Order of two Bloch levels at k = (1/2, 1/2, 0) in a base-centred orthorhombic lattice with space group Ccc2

A particle in the infinite continuum has H = −∇² + V, with

V = −0.3 C₁ − 0.4 C₂ − 0.2 C₃
C₁ = cos x cos y
C₂ = sin x sin y sin z
C₃ = cos x cos y sin 2z

The coordinates are the phases bᵢ·r of the conventional cell's reciprocal basis, so ∇² = ∂x² + 0.75∂y² + 1.25∂z², with energies in units of ħ²b₁²/2m. Reciprocal vectors G = (h, j, l) have integer entries with h + j even, and |G|² = h² + 0.75j² + 1.25l².

At Bloch vector k = (1/2, 1/2, 0), sector A is odd under (x, y, z) → (−x, −y, z). Sector B is even under (−x, −y, z). Bound their lowest levels, E_A and E_B, and Δ = E_B − E_A.

Bounds are rounded outwards (lower ones down, upper ones up), and each term in a sum's upper bound is rounded up. Percentages, and bounds on Δ for this V, come from the printed numbers.

Term by term V ≥ −(0.3×1 + 0.4×1 + 0.2×1) = −0.9, and subdividing the cell proves V ≥ v = −0.501.

Sector A has symmetrized waves of kinetic energy 0.4375, 1.6875, 1.6875, …, of which twelve are needed.

function | kinetic energy t | mean square
f₁ = sin(x/2 + y/2) | 0.4375 | 1/2
f₂ = sin(x/2 + y/2) sin z | 1.6875 | 1/4
f₃ = sin(x/2 − 3y/2) | 1.9375 | 1/2
f₄ = sin(3x/2 − y/2) | 2.4375 | 1/2
f₅ = sin(x/2 − 3y/2) sin z | 3.1875 | 1/4
f₆ = sin(3x/2 − y/2) sin z | 3.6875 | 1/4
f₇ = sin(3x/2 + 3y/2) | 3.9375 | 1/2
f₈ = sin(3x/2 + 3y/2) sin z | 5.1875 | 1/4
f₉ = sin(x/2 + y/2) sin 2z | 5.4375 | 1/4
f₁₀ = sin(x/2 − 3y/2) sin 2z | 6.9375 | 1/4
f₁₁ = sin(3x/2 − y/2) sin 2z | 7.4375 | 1/4
f₁₂ = sin(3x/2 + 3y/2) sin 2z | 8.9375 | 1/4

C₁f₁ = −(1/4) f₁ − (1/4) f₃ + (1/4) f₄ + (1/4) f₇
C₂f₁ = (1/4) f₂ − (1/4) f₅ + (1/4) f₆ − (1/4) f₈
C₃f₁ = −(1/4) f₉ − (1/4) f₁₀ + (1/4) f₁₁ + (1/4) f₁₂
Vf₁ = 0.075 f₁ − 0.1 f₂ + 0.075 f₃ − 0.075 f₄ + 0.1 f₅ − 0.1 f₆ − 0.075 f₇ + 0.1 f₈ + 0.05 f₉ + 0.05 f₁₀ − 0.05 f₁₁ − 0.05 f₁₂

So f₁ has energy θ = 0.4375 + 0.075 = 0.5125, and squared couplings (after normalization) w₂ = 0.1²/2 = 0.005, w₃ = 0.075² = 0.005625, w₄ = 0.075² = 0.005625, w₅ = 0.1²/2 = 0.005, w₆ = 0.1²/2 = 0.005, w₇ = 0.075² = 0.005625, w₈ = 0.1²/2 = 0.005, w₉ = 0.05²/2 = 0.00125, w₁₀ = 0.05²/2 = 0.00125, w₁₁ = 0.05²/2 = 0.00125 and w₁₂ = 0.05²/2 = 0.00125. Orthogonal to f₁, H ≥ t + v ≥ 1.6875 − 0.501 = 1.1865. By the Schur complement, any E below 1.1865 with Σ w/(t + v − E) ≤ θ − E is a lower bound. At E = 0.487 the sum is 0.005/0.6995 + 0.005625/0.9495 + 0.005625/1.4495 + 0.005/2.1995 + 0.005/2.6995 + 0.005625/2.9495 + 0.005/4.1995 + 0.00125/4.4495 + 0.00125/5.9495 + 0.00125/6.4495 + 0.00125/7.9495 ≤ 0.0072 + 0.0060 + 0.0039 + 0.0023 + 0.0019 + 0.0020 + 0.0012 + 0.0003 + 0.0003 + 0.0002 + 0.0002 = 0.0255, and θ − E = 0.0255, so E_A ≥ 0.487. Temple's inequality, with variance Σw = 0.041875 and the second level at least 1.1865, gives 0.5125 − 0.041875/0.674 ≥ 0.450. V averages 0.075 in f₂, so f₁ + u f₂ has energy (0.5125 − 0.1 u + 0.88125 u²)/(1 + 0.5 u²), and u = 0.08 gives E_A ≤ 0.509.

Sector B starts at t = 0.4375, 1.6875, 1.6875, …, of which twelve are needed.

function | t | mean square
g₁ = cos(x/2 + y/2) | 0.4375 | 1/2
g₂ = cos(x/2 + y/2) sin z | 1.6875 | 1/4
g₃ = cos(x/2 − 3y/2) | 1.9375 | 1/2
g₄ = cos(3x/2 − y/2) | 2.4375 | 1/2
g₅ = cos(x/2 − 3y/2) sin z | 3.1875 | 1/4
g₆ = cos(3x/2 − y/2) sin z | 3.6875 | 1/4
g₇ = cos(3x/2 + 3y/2) | 3.9375 | 1/2
g₈ = cos(3x/2 + 3y/2) sin z | 5.1875 | 1/4
g₉ = cos(x/2 + y/2) sin 2z | 5.4375 | 1/4
g₁₀ = cos(x/2 − 3y/2) sin 2z | 6.9375 | 1/4
g₁₁ = cos(3x/2 − y/2) sin 2z | 7.4375 | 1/4
g₁₂ = cos(3x/2 + 3y/2) sin 2z | 8.9375 | 1/4

C₁g₁ = (1/4) g₁ + (1/4) g₃ + (1/4) g₄ + (1/4) g₇
C₂g₁ = −(1/4) g₂ + (1/4) g₅ + (1/4) g₆ − (1/4) g₈
C₃g₁ = (1/4) g₉ + (1/4) g₁₀ + (1/4) g₁₁ + (1/4) g₁₂
Vg₁ = −0.075 g₁ + 0.1 g₂ − 0.075 g₃ − 0.075 g₄ − 0.1 g₅ − 0.1 g₆ − 0.075 g₇ + 0.1 g₈ − 0.05 g₉ − 0.05 g₁₀ − 0.05 g₁₁ − 0.05 g₁₂

Here θ = 0.4375 − 0.075 = 0.3625, and w₂ = 0.1²/2 = 0.005, w₃ = 0.075² = 0.005625, w₄ = 0.075² = 0.005625, w₅ = 0.1²/2 = 0.005, w₆ = 0.1²/2 = 0.005, w₇ = 0.075² = 0.005625, w₈ = 0.1²/2 = 0.005, w₉ = 0.05²/2 = 0.00125, w₁₀ = 0.05²/2 = 0.00125, w₁₁ = 0.05²/2 = 0.00125 and w₁₂ = 0.05²/2 = 0.00125. E must stay below 1.6875 − 0.501 = 1.1865. At E = 0.339 the sum is 0.005/0.8475 + 0.005625/1.0975 + 0.005625/1.5975 + 0.005/2.3475 + 0.005/2.8475 + 0.005625/3.0975 + 0.005/4.3475 + 0.00125/4.5975 + 0.00125/6.0975 + 0.00125/6.5975 + 0.00125/8.0975 ≤ 0.0059 + 0.0052 + 0.0036 + 0.0022 + 0.0018 + 0.0019 + 0.0012 + 0.0003 + 0.0003 + 0.0002 + 0.0002 = 0.0228, and θ − E = 0.0235, so E_B ≥ 0.339. Temple's inequality, with variance Σw = 0.041875, gives 0.3625 − 0.041875/0.824 ≥ 0.311. V averages −0.075 in g₂, so g₁ + u g₂ has energy (0.3625 + 0.1 u + 0.80625 u²)/(1 + 0.5 u²), and u = −0.08 gives E_B ≤ 0.359.

So far −0.17 ≤ Δ ≤ −0.128, which already puts B lower. Now let P project on a sector's n functions of least kinetic energy, listed above or not. Ritz's upper bound ignores the rest. Schur's lower bound keeps the couplings to them, but lowers V to −0.501 among them. Aronszajn's lowers W = V + 0.501 ≥ 0 to WP(PWP)⁻¹PW, and also bounds the second level, which Temple's inequality needs.

sector | n | Ritz (upper) | Schur | Aronszajn | Temple | (upper − best lower)/splitting | time
A | 1 | 0.513 | 0.487 | 0.488 | 0.450 | 17% | 5 ms
A | 3 | 0.509 | 0.489 | 0.490 | 0.468 | 13% | 5 ms
A | 7 | 0.4991 | 0.4933 | 0.4934 | 0.4827 | 3.9% | 6 ms
A | 17 | 0.49461 | 0.49407 | 0.49407 | 0.49165 | 0.37% | 8 ms
A | 38 | 0.4941143 | 0.4941109 | 0.4941109 | 0.4940822 | 0.0023% | 11 ms
A | 87 | 0.49411113 | 0.49411104 | 0.49411104 | 0.49410986 | 6.1×10⁻⁵% | 26 ms
B | 1 | 0.363 | 0.340 | 0.341 | 0.311 | 15% | 5 ms
B | 3 | 0.359 | 0.343 | 0.343 | 0.325 | 11% | 5 ms
B | 7 | 0.3513 | 0.3455 | 0.3456 | 0.3334 | 3.9% | 5 ms
B | 17 | 0.34678 | 0.34616 | 0.34616 | 0.34330 | 0.42% | 7 ms
B | 38 | 0.3462013 | 0.3461982 | 0.3461982 | 0.3461718 | 0.0021% | 10 ms
B | 87 | 0.34619842 | 0.34619833 | 0.34619833 | 0.34619696 | 6.1×10⁻⁵% | 25 ms

Hence −0.14791280 ≤ Δ ≤ −0.14791262, and B is lower. Among all the levels at this k (uncertified), E_A is band 2 and E_B is band 1.

First-order perturbation theory gives Δ = −0.15. Second order gives 0.5125 − 0.005/1.25 − 0.005625/1.5 − 0.005625/2 − 0.005/2.75 − 0.005/3.25 − 0.005625/3.5 − 0.005/4.75 − 0.00125/5 − 0.00125/6.5 − 0.00125/7 − 0.00125/8.5 ≈ 0.49515 for A, which is provably too high, by about 0.70% of |Δ|. For B it gives 0.3625 − 0.005/1.25 − 0.005625/1.5 − 0.005625/2 − 0.005/2.75 − 0.005/3.25 − 0.005625/3.5 − 0.005/4.75 − 0.00125/5 − 0.00125/6.5 − 0.00125/7 − 0.00125/8.5 ≈ 0.34515, which is provably too low, by about 0.71% of |Δ|.

With λV in place of V, second order predicts Δ ≈ −0.15 λ.

λ | predicted | certified Δ
−1 | 0.150 | [0.147, 0.148]
0.25 | −0.0375 | [−0.0375, −0.0374]
0.5 | −0.0750 | [−0.0748, −0.0747]
1 | −0.150 | [−0.148, −0.147]
2 | −0.300 | [−0.284, −0.283]
4 | −0.600 | [−0.492, −0.491]